Finite-size gap criteria for a qutrit chain with a matrix-product ground state

On an infinite chain with the states |0⟩, |1⟩, |2⟩, Ω has amplitudes ⋯A(s₁)A(s₂)⋯, where
A(0) = [[1,2], [−1,1]]
A(1) = [[2,−1], [1,−3]]
A(2) = [[1,0], [2,0]]
In H = Σhᵢ, each h projects 2 adjacent sites on the kernel of their density matrix in Ω. Bound the bulk gap Δ.

All bounds are rounded outwards (lower ones down, upper ones up). The percentage width comes from the printed bounds, as does the percentage after “at least”, which is rounded down.

The entries of A(s₁)A(s₂) give the 2-site states that occur in Ω:
(1,1): −|00⟩ + 4|01⟩ + 5|02⟩ + 3|10⟩ + 3|11⟩ + |20⟩ + 2|21⟩ + |22⟩
(1,2): 4|00⟩ − 7|01⟩ + 3|10⟩ + |11⟩ + 2|20⟩ − |21⟩
(2,1): −2|00⟩ − |01⟩ + |02⟩ + 4|10⟩ − |11⟩ − 5|12⟩ + 2|20⟩ + 4|21⟩ + 2|22⟩
(2,2): −|00⟩ − 2|01⟩ − |10⟩ + 8|11⟩ + 4|20⟩ − 2|21⟩
They span 4 of 9 dimensions. Products of length 2 span all 2×2 matrices and 3 sites have exactly 4 zero-energy states. So on any longer stretch those differ only by their end indices, and Ω is the infinite chain's only one. The range of h is the orthogonal complement, spanned by these vectors:
|01⟩ − 2|11⟩ + |12⟩ + 4|20⟩ − |21⟩
3|00⟩ + |02⟩ − 3|10⟩ + |11⟩ − 2|12⟩ − |20⟩ + 2|21⟩ + |22⟩
|20⟩ + 2|21⟩ − 5|22⟩
|00⟩ + 2|01⟩ − 4|02⟩ + 3|10⟩ + |11⟩ + |12⟩ + |22⟩
2|00⟩ + 2|01⟩ + |02⟩ − |11⟩ − 4|12⟩ + |20⟩ − 5|21⟩ + |22⟩

H² is H plus anticommutators, and only those of overlapping terms can be negative. Projectors obey {h₁,h₂} ≥ −c(h₁ + h₂), where c² is the largest eigenvalue x < 1 of h₁h₂. Its distinct blocks with such an x above 0:
On the 27 states connected to |000⟩ h₁ and h₂ have ranks 15 and 15; x = 0.622
So c ≤ 0.789: H² ≥ (1 − 2c)H has coefficient −0.578 and fails.

Finite-size criteria. Let εₘ be the least nonzero level of m consecutive terms. Here ε₅ ≥ 0.1459, so for weights wⱼ the translates of (Σwⱼhⱼ)² sum to at least ε₅(Σwⱼ)²H/5, by Cauchy–Schwarz. That sum counts the products of terms n apart with weight qₙ = Σwⱼwⱼ₊ₙ. Compared with q₁H², it lacks only products of commuting terms, which are ≥ 0, and h² = h bounds its excess.
Knabe's flat weights: w = (1, 1, 1, 1, 1), q = (5, 4, 3, 2, 1), so 4H² + H ≥ (5²/5)·0.1459H, which is empty unless ε₅ > 1/5.
Gosset and Mozgunov's j(m + 1 − j): w = (5, 8, 9, 8, 5), q = (259, 224, 154, 80, 25), so 224H² + 35H ≥ (35²/5)·0.1459H, and Δ ≥ 0.00332.

The transfer map E(X) = ΣA(s)XA(s)ᵀ is [[6,0,0,5], [3,−5,−3,5], [3,−3,−5,5], [6,−4,−4,10]] on X₁₁,X₁₂,X₂₁,X₂₂. From (x + 2)(x − 12)(x² + 4x − 10) = 0 its top eigenvalue is λ = 12, with left eigenvector L = [[4,−1], [−1,5]] and right R = [[20,9], [9,24]]. The next in modulus is −5.74, so the correlation length is 1.36.

One site has density matrix [[700,−34,−23], [−34,1084,−1], [−23,−1,400]]/2184. A single mode Σₓe^(ikx)(Oₓ − ⟨O⟩)Ω is orthogonal to Ω, so Δ is at most its energy f/S, where f and S are the Fourier sums over all x of ⟨O₀†HOₓ⟩ and of the connected Cₓ = ⟨O₀†Oₓ⟩. Cₓ and S come from unrounded values:
O | ⟨O⟩ | C₀, C₁, C₂ | f | k | S | Δ ≤
|0⟩⟨0| | 25/78 | 0.218, −0.0163, −0.000107 | 0.258 − 0.0386 cos k | π | 0.254 | 1.17
|0⟩⟨1| | −17/1092 | 0.496, −0.0678, 0.0306 | 0.5244 − 0.01901 cos k | π | 0.7469 | 0.728
|0⟩⟨2| | −23/2184 | 0.183, 0.0274, −0.0169 | 0.1822 + 0.08549 cos k | 2π/3 | 0.1837 | 0.760
|1⟩⟨0| | −17/1092 | 0.320, −0.0678, 0.0306 | 0.270 − 0.0110 cos k | π | 0.571 | 0.493
|1⟩⟨1| | 271/546 | 0.250, 0.0365, 0.00246 | 0.308 + 0.0523 cos k | 0 | 0.331 | 1.09
|1⟩⟨2| | −1/2184 | 0.183, −0.0532, 0.0293 | 0.120 − 0.0206 cos k | π | 0.385 | 0.366
|2⟩⟨0| | −23/2184 | 0.320, 0.0274, −0.0169 | 0.474 + 0.0750 cos k | π/2 | 0.350 | 1.36
|2⟩⟨1| | −1/2184 | 0.496, −0.0532, 0.0293 | 0.6859 + 0.04833 cos k | π | 0.6985 | 0.913
|2⟩⟨2| | 50/273 | 0.150, −0.0183, −0.000475 | 0.220 − 0.0460 cos k | π | 950/5031 | 1.41
Optimizing a plane wave of one tensor B that replaces the A's on 1, 2, 3, 4, 5 sites (8, 24, 72, 216, 648 parameters, 3 s) gives Δ ≤ 0.121, 0.1079, 0.10754, 0.10750, 0.10750 at k = π.

The lower bounds from each length follow, except Knabe's, which is never positive. A semidefinite program also finds a γ for which H² − γH splits into positive m-term pieces and positive distant products, so Δ ≥ γ.
m | largest matrix | εₘ ≥ | Gosset–Mozgunov | unknowns in the program | γ | seconds
2 | 27 | 0.2114 | none | 15 | fails (≈ −0.29) | 0.01
3 | 81 | 0.1816 | none | 276 | 0.0797 | 0.2
4 | 243 | 0.1579 | none | 3003 | 0.10678 | 11
5 | 729 | 0.1459 | 0.00332 | – | not run | 0.6

So 0.10678 ≤ Δ ≤ 0.10750, a width of 0.67% of the upper bound. The level ε₅ exceeds Δ by at least 35%.

Multiplying A(1) by t and rebuilding h gives these brackets, from γ on 3 terms and B on 4 sites:
t | correlation length | Δ
1/3 | 1.17 | 0.113 to 0.138
1/2 | 1.04 | 0.187 to 0.212
1 | 1.36 | 0.0797 to 0.108
2 | 2.30 | 0 to 0.0131
3 | 2.34 | 0 to 0.00336